Lower bounds from smaller clusters, for μ⁺ μ⁺ μ⁺ e⁻ e⁻

Five point charges move in continuous three-dimensional space, with H = Σ pᵢ²/2mᵢ + Σᵢ<ⱼ qᵢqⱼ/rᵢⱼ and ħ = 1. Particles 1 to 5 are μ⁺, μ⁺, μ⁺, e⁻, e⁻, with charges +1, +1, +1, −1, −1 and masses 206.77, 206.77, 206.77, 1, 1 in electron masses, so that energies are in hartree. Only Coulomb forces act, and nothing decays. E is the bottom of the spectrum, at zero total momentum. No exclusion principle is imposed, as if identical particles were bosons or all had different internal states. Labels such as 14 name groups of particles. Bound E by splitting H.

Bounds are rounded outwards (lower ones down, upper ones up). Gaps, and percentages of them, come from the printed numbers.

If H is split into pieces, E is at least the sum of their ground energies. An attraction −g/r with kinetic energy νk²/2, where the momentum k is conjugate to the separation, has the ground energy −g²/(2ν). An isolated pair has ν = 1/mᵢ + 1/mⱼ:
attracting pairs | g | ν | energy alone
14, 15, 24, 25, 34, 35 | 1 | 1/206.77 + 1 | −0.4976

Drop the repulsions (12, 13, 23, 45) and divide each particle's kinetic energy equally among its attractions. Rounded down, the pairs get ν₁₄ = ν₁₅ = ν₂₄ = ν₂₅ = ν₃₄ = ν₃₅ = 0.3357, so E ≥ −½[6 × 1/0.3357] ≥ −8.9366. Tuning the shares was found to gain under 1%.

At zero total momentum p₁ can be eliminated, and any combination Σcₙpₙ with cⱼ − cᵢ = 1 (and c₁ = 0) is conjugate to the separation of i and j. A semidefinite program picks
k₁₄ = 0.0805p₂ + 0.0805p₃ + p₄ + 0.0545p₅, ν₁₄ = 0.372
k₁₅ = 0.0805p₂ + 0.0805p₃ + 0.0545p₄ + p₅, ν₁₅ = 0.372
k₂₄ = −0.0805p₂ + 0.9195p₄ − 0.0261p₅, ν₂₄ = 0.372
k₂₅ = −0.0805p₂ − 0.0261p₄ + 0.9195p₅, ν₂₅ = 0.372
k₃₄ = −0.0805p₃ + 0.9195p₄ − 0.0261p₅, ν₃₄ = 0.372
k₃₅ = −0.0805p₃ − 0.0261p₄ + 0.9195p₅, ν₃₅ = 0.372
To four decimals, Σνk² is 0.0096p₂² + 0.0096p₃² + 1.0026p₄² + 1.0026p₅² + 0.0096p₂·p₃ + 0.0096p₂·p₄ + 0.0096p₂·p₅ + 0.0096p₃·p₄ + 0.0096p₃·p₅ + 0.0097p₄·p₅, and twice the kinetic energy is 0.0097p₂² + 0.0097p₃² + 1.0048p₄² + 1.0048p₅² + 0.0097p₂·p₃ + 0.0097p₂·p₄ + 0.0097p₂·p₅ + 0.0097p₃·p₄ + 0.0097p₃·p₅ + 0.0097p₄·p₅. Unrounded, the latter minus the former is positive semidefinite. So E ≥ −½[6 × 1/0.372] ≥ −8.0646.

A triple can also keep part of a repulsion. Each takes a positive part of the kinetic form, which fixes its three ν (rounded here, with their shares of the isolated values; the rest of each is spent in triples that lack that pair). Its energy is at least inf (hφ)/φ for its Hamiltonian h and any φ > 0 (Barta). Here log φ is a polynomial of 255 terms in compactified distances, and Bernstein expansions verify the infimum. With optimized shares:
145 (and likewise 245, 345): potential −0.18/r₁₄ − 0.18/r₁₅ + (1/3)/r₄₅, with ν₁₄ = 0.08724 (8.7%), ν₁₅ = 0.08724 (8.7%), ν₄₅ = 0.05666 (2.8%). Its pair 14 alone would have −0.1857, and the triple is above −0.18600.
124 (and likewise 125, 134, 135, 234, 235): potential −0.41/r₁₄ − 0.41/r₂₄ + 0.5/r₁₂, with ν₁₄ = 0.2740 (27%), ν₂₄ = 0.2740 (27%), ν₁₂ < 0.0001. Its pair 14 alone would have −0.3068, and the triple is above −0.31219.
So E ≥ −3 × 0.18600 − 6 × 0.31219 ≥ −2.4312.

From above, 300 correlated Gaussians give E ≤ −1.2826, in ball arithmetic. Relative to that energy:
pieces | E ≥ | gap | seconds
pairs, equal shares | −8.9366 | 597% | –
pairs, mixed momenta | −8.0646 | 529% | 0.05
triples | −2.4312 | 90% | 65
Thus −2.4312 ≤ E ≤ −1.2826, from the row for triples. Triples close 83% of the gap that pairs leave.

The rest is uncertified. The triples' own trial energies add up to −2.4031, so up to about 2.4% of their gap comes from bounding them, and the rest from the splitting. With the repulsions dropped, the best triples would give about −7.74. In the Gaussian state the repulsion is 1.67 (12, 13, 23) and 0.583 (45), or 33% of the pairs' gap of 6.7820. Each triple's mean in that state exceeds its bound. The last column is the loss, relative to |E|, of the best splitting without that triple and its copies.
triple | mean | excess, over all copies | loss without it
145 (×3) | 0.00125 | 0.56175 | 9.9%
124 (×6) | −0.21440 | 0.58674 | 317%

The relaxations' optimal ⟨1/r⟩, beside the Gaussian state's:
pairs | coupling | pairs' optimum | triples' optimum | Gaussians
12, 13, 23 | +1 | dropped | 0.46 | 0.555
14, 15, 24, 25, 34, 35 | −1 | 2.69 | 1.0 | 0.802
45 | +1 | dropped | under 0.004 | 0.583